Anticommuting sets for the XY model in a field on two triangles that share a side

Each site has a spin ½ with Pauli matrices X, Y, Z, and a string is a product of these. Enclose the lowest eigenvalue E₀ of
  (a) H = −X₁X₂ − X₁X₃ − X₂X₃ − X₂X₄ − X₃X₄ − Y₁Y₂ − Y₁Y₃ − Y₂Y₃ − Y₂Y₄ − Y₃Y₄ − Z₁ − Z₂ − Z₃ − Z₄
  (b) H = −3X₁X₂ − 3X₁X₃ − 3X₂X₃ − 3X₂X₄ − 3X₃X₄ − Y₁Y₂ − Y₁Y₃ − 4Y₂Y₃ − Y₂Y₄ − Y₃Y₄ − Z₁ − 3Z₂ − 3Z₃ − Z₄

Bounds are rounded outwards (lower ones down, upper ones up). Percentages come from the rounded numbers as printed.

(a) Giving each term its own lowest eigenvalue, E₀ ≥ −14. These terms anticommute:
  X₁X₂ with Y₁Y₃, Y₂Y₃, Y₂Y₄, Z₁, Z₂
  X₁X₃ with Y₁Y₂, Y₂Y₃, Y₃Y₄, Z₁, Z₃
  X₂X₃ with Y₁Y₂, Y₁Y₃, Y₂Y₄, Y₃Y₄, Z₂, Z₃
  X₂X₄ with Y₁Y₂, Y₂Y₃, Y₃Y₄, Z₂, Z₄
  X₃X₄ with Y₁Y₃, Y₂Y₃, Y₂Y₄, Z₃, Z₄
  Y₁Y₂ with Z₁, Z₂
  Y₁Y₃ with Z₁, Z₃
  Y₂Y₃ with Z₂, Z₃
  Y₂Y₄ with Z₂, Z₄
  Y₃Y₄ with Z₃, Z₄
A sum Σ aP of mutually anticommuting strings squares to Σ a², so it is at least −√(Σ a²). Splitting the terms into such groups,
  −Z₁ − X₁X₂ − Y₁Y₃ ≥ −√(1 + 1 + 1) = −√3
  −Z₂ − Y₁Y₂ − X₂X₃ ≥ −√(1 + 1 + 1) = −√3
  −X₁X₃ − Z₃ − Y₂Y₃ ≥ −√(1 + 1 + 1) = −√3
  −X₂X₄ − Y₃Y₄ ≥ −√(1 + 1) = −√2
  −X₃X₄ − Z₄ − Y₂Y₄ ≥ −√(1 + 1 + 1) = −√3
and E₀ ≥ −√2 − 4√3 ≥ −8.3425.

Putting a = ⟨P⟩ gives Σ⟨P⟩² ≤ 1 on any such set. These inequalities can be added with weights, even where the sets overlap. The weighted sets
  3 × {X₁X₃, Y₁Y₂, Z₁}
  1 × {X₂X₃, Y₁Y₂, Z₂}
  2 × {X₁X₂, Y₁Y₃, Z₁}
  2 × {X₂X₃, Y₁Y₃, Z₃}
  1 × {X₁X₂, Y₂Y₃, Z₂}
  2 × {X₂X₄, Y₂Y₃, Z₂}
  1 × {X₃X₄, Y₂Y₃, Z₃}
  1 × {X₁X₂, Y₂Y₄, Z₂}
  3 × {X₃X₄, Y₂Y₄, Z₄}
  1 × {X₁X₃, Y₃Y₄, Z₃}
  1 × {X₂X₃, Y₃Y₄, Z₃}
  2 × {X₂X₄, Y₃Y₄, Z₄}
add up to 4⟨X₁X₂⟩² + 4⟨X₁X₃⟩² + 4⟨X₂X₃⟩² + 4⟨X₂X₄⟩² + 4⟨X₃X₄⟩² + 4⟨Y₁Y₂⟩² + 4⟨Y₁Y₃⟩² + 4⟨Y₂Y₃⟩² + 4⟨Y₂Y₄⟩² + 4⟨Y₃Y₄⟩² + 5⟨Z₁⟩² + 5⟨Z₂⟩² + 5⟨Z₃⟩² + 5⟨Z₄⟩² ≤ 20. By Cauchy–Schwarz, with each squared coupling divided by its coefficient in that sum,
  ⟨H⟩² ≤ 20·(1/4 + 1/4 + 1/4 + 1/4 + 1/4 + 1/4 + 1/4 + 1/4 + 1/4 + 1/4 + 1/5 + 1/5 + 1/5 + 1/5) = 66,
so E₀ ≥ −√66 ≥ −8.1241.

For an upper bound, start from the state with X₁X₂ = Y₁Y₂ = X₃X₄ = Y₃Y₄ = 1. With c = cos θ and s = sin θ, U = exp(iθG/2) has U†PU = cP + i·sPG if P anticommutes with G. Apply U in turn for
  G = X₁Z₂Y₃, c₁ = 3/5, s₁ = −4/5
  G = X₂Y₃Z₄, c₂ = 21/29, s₂ = 20/29
Only products of the fixed strings have nonzero means in the starting state, so ⟨X₁X₂⟩ = ⟨X₃X₄⟩ = c₁ = 3/5, ⟨X₁X₃⟩ = ⟨X₂X₄⟩ = s₂ = 20/29, ⟨X₂X₃⟩ = c₁s₂ = 12/29, ⟨Y₁Y₂⟩ = ⟨Y₃Y₄⟩ = c₂ = 21/29, ⟨Y₁Y₃⟩ = ⟨Y₂Y₄⟩ = −s₁ = 4/5, ⟨Y₂Y₃⟩ = −s₁c₂ = 84/145, ⟨Z₁⟩ = ⟨Z₂⟩ = ⟨Z₃⟩ = ⟨Z₄⟩ = 0. This gives ⟨H⟩ = −3/5 − 20/29 − 12/29 − 20/29 − 3/5 − 21/29 − 4/5 − 84/145 − 4/5 − 21/29 = −192/29 ≤ −6.6206.

Hence −8.1241 ≤ E₀ ≤ −6.6206, a gap of 23% of the trial energy's depth below the spectrum's mean (at 0). Numerically (uncertified) E₀ ≈ −7.1231, so the lower bound has 67% of the slack. In the numerical ground state the sets have Σ⟨P⟩² ≈ 0.86, 0.76, 0.86, 0.76, 0.76, 0.76, 0.76, 0.61, 0.86, 0.61, 0.76, 0.86. Equality in the bound would need, among other things, ⟨X₁X₂⟩ ≈ 0.62, ⟨X₁X₃⟩ ≈ 0.62 and ⟨X₂X₄⟩ ≈ 0.62, where that state has 0.49, 0.49 and 0.49.

(b) Term by term, E₀ ≥ −31. Grouping the terms,
  −Z₁ − 3X₁X₂ − Y₁Y₃ ≥ −√(1 + 9 + 1) = −√11
  −3Z₂ − Y₁Y₂ − 3X₂X₃ ≥ −√(9 + 1 + 9) = −√19
  −3X₁X₃ − 3Z₃ − 4Y₂Y₃ ≥ −√(9 + 9 + 16) = −√34
  −3X₂X₄ − Z₄ − Y₃Y₄ ≥ −√(9 + 1 + 1) = −√11
  −3X₃X₄ − Y₂Y₄ ≥ −√(9 + 1) = −√10
and E₀ ≥ −√10 − 2√11 − √19 − √34 ≥ −19.9854.

The weighted sets
  4 × {X₁X₃, Y₁Y₂, Z₁}
  4 × {X₂X₃, Y₁Y₃, Z₃}
  5 × {X₁X₂, Y₂Y₃, Z₂}
  1 × {X₁X₃, Y₂Y₃, Z₃}
  5 × {X₂X₄, Y₂Y₃, Z₂}
  3 × {X₃X₄, Y₂Y₃, Z₃}
  1 × {X₁X₂, Y₂Y₄, Z₂}
  3 × {X₃X₄, Y₂Y₄, Z₄}
  1 × {X₁X₃, Y₃Y₄, Z₃}
  2 × {X₂X₃, Y₃Y₄, Z₃}
  1 × {X₂X₄, Y₃Y₄, Z₄}
add up to 6⟨X₁X₂⟩² + 6⟨X₁X₃⟩² + 6⟨X₂X₃⟩² + 6⟨X₂X₄⟩² + 6⟨X₃X₄⟩² + 4⟨Y₁Y₂⟩² + 4⟨Y₁Y₃⟩² + 14⟨Y₂Y₃⟩² + 4⟨Y₂Y₄⟩² + 4⟨Y₃Y₄⟩² + 4⟨Z₁⟩² + 11⟨Z₂⟩² + 11⟨Z₃⟩² + 4⟨Z₄⟩² ≤ 30. By Cauchy–Schwarz,
  ⟨H⟩² ≤ 30·(9/6 + 9/6 + 9/6 + 9/6 + 9/6 + 1/4 + 1/4 + 16/14 + 1/4 + 1/4 + 1/4 + 9/11 + 9/11 + 1/4) = 27210/77,
so E₀ ≥ −18.7984.

For an upper bound, take these blocks side by side (unnormalized, with Z = 1 on ↑):
  5|↑↑↑⟩ − 6|↑↑↓⟩ − 6|↑↓↑⟩ + 3|↑↓↓⟩ − 6|↓↑↑⟩ + 4|↓↑↓⟩ + 4|↓↓↑⟩ − 2|↓↓↓⟩ on sites 1, 2 and 3, with ⟨Z₁⟩ = 17/89, ⟨X₂⟩ = ⟨X₃⟩ = −80/89, ⟨Y₂⟩ = ⟨Y₃⟩ = 0, ⟨Z₂⟩ = ⟨Z₃⟩ = 24/89, ⟨X₁X₂⟩ = ⟨X₁X₃⟩ = 80/89, ⟨Y₁Y₂⟩ = ⟨Y₁Y₃⟩ = 16/89, ⟨X₂X₃⟩ = 79/89, ⟨Y₂Y₃⟩ = 25/89
  5|↑⟩ − 4|↓⟩ on site 4, with ⟨X₄⟩ = −40/41, ⟨Y₄⟩ = 0, ⟨Z₄⟩ = 9/41
A term's mean is the product of its parts' means in the blocks. This gives ⟨H⟩ = −3·(80/89) − 3·(80/89) − 3·(79/89) − 3·(−80/89)·(−40/41) − 3·(−80/89)·(−40/41) − 16/89 − 16/89 − 4·(25/89) − 17/89 − 3·(24/89) − 3·(24/89) − 9/41 ≤ −16.8295.

Hence −18.7984 ≤ E₀ ≤ −16.8295, a gap of 12% of the trial energy's depth below the spectrum's mean (at 0). Numerically E₀ ≈ −17.1361, so the lower bound has 84% of the slack. In the ground state the sets have Σ⟨P⟩² ≈ 0.85, 0.84, 0.92, 0.92, 0.92, 0.92, 0.82, 0.85, 0.82, 0.84, 0.85. Equality in the bound would need, among other things, ⟨Y₂Y₃⟩ ≈ 0.46, ⟨Z₂⟩ ≈ 0.44 and ⟨Z₃⟩ ≈ 0.44, where that state has 0.34, 0.32 and 0.32.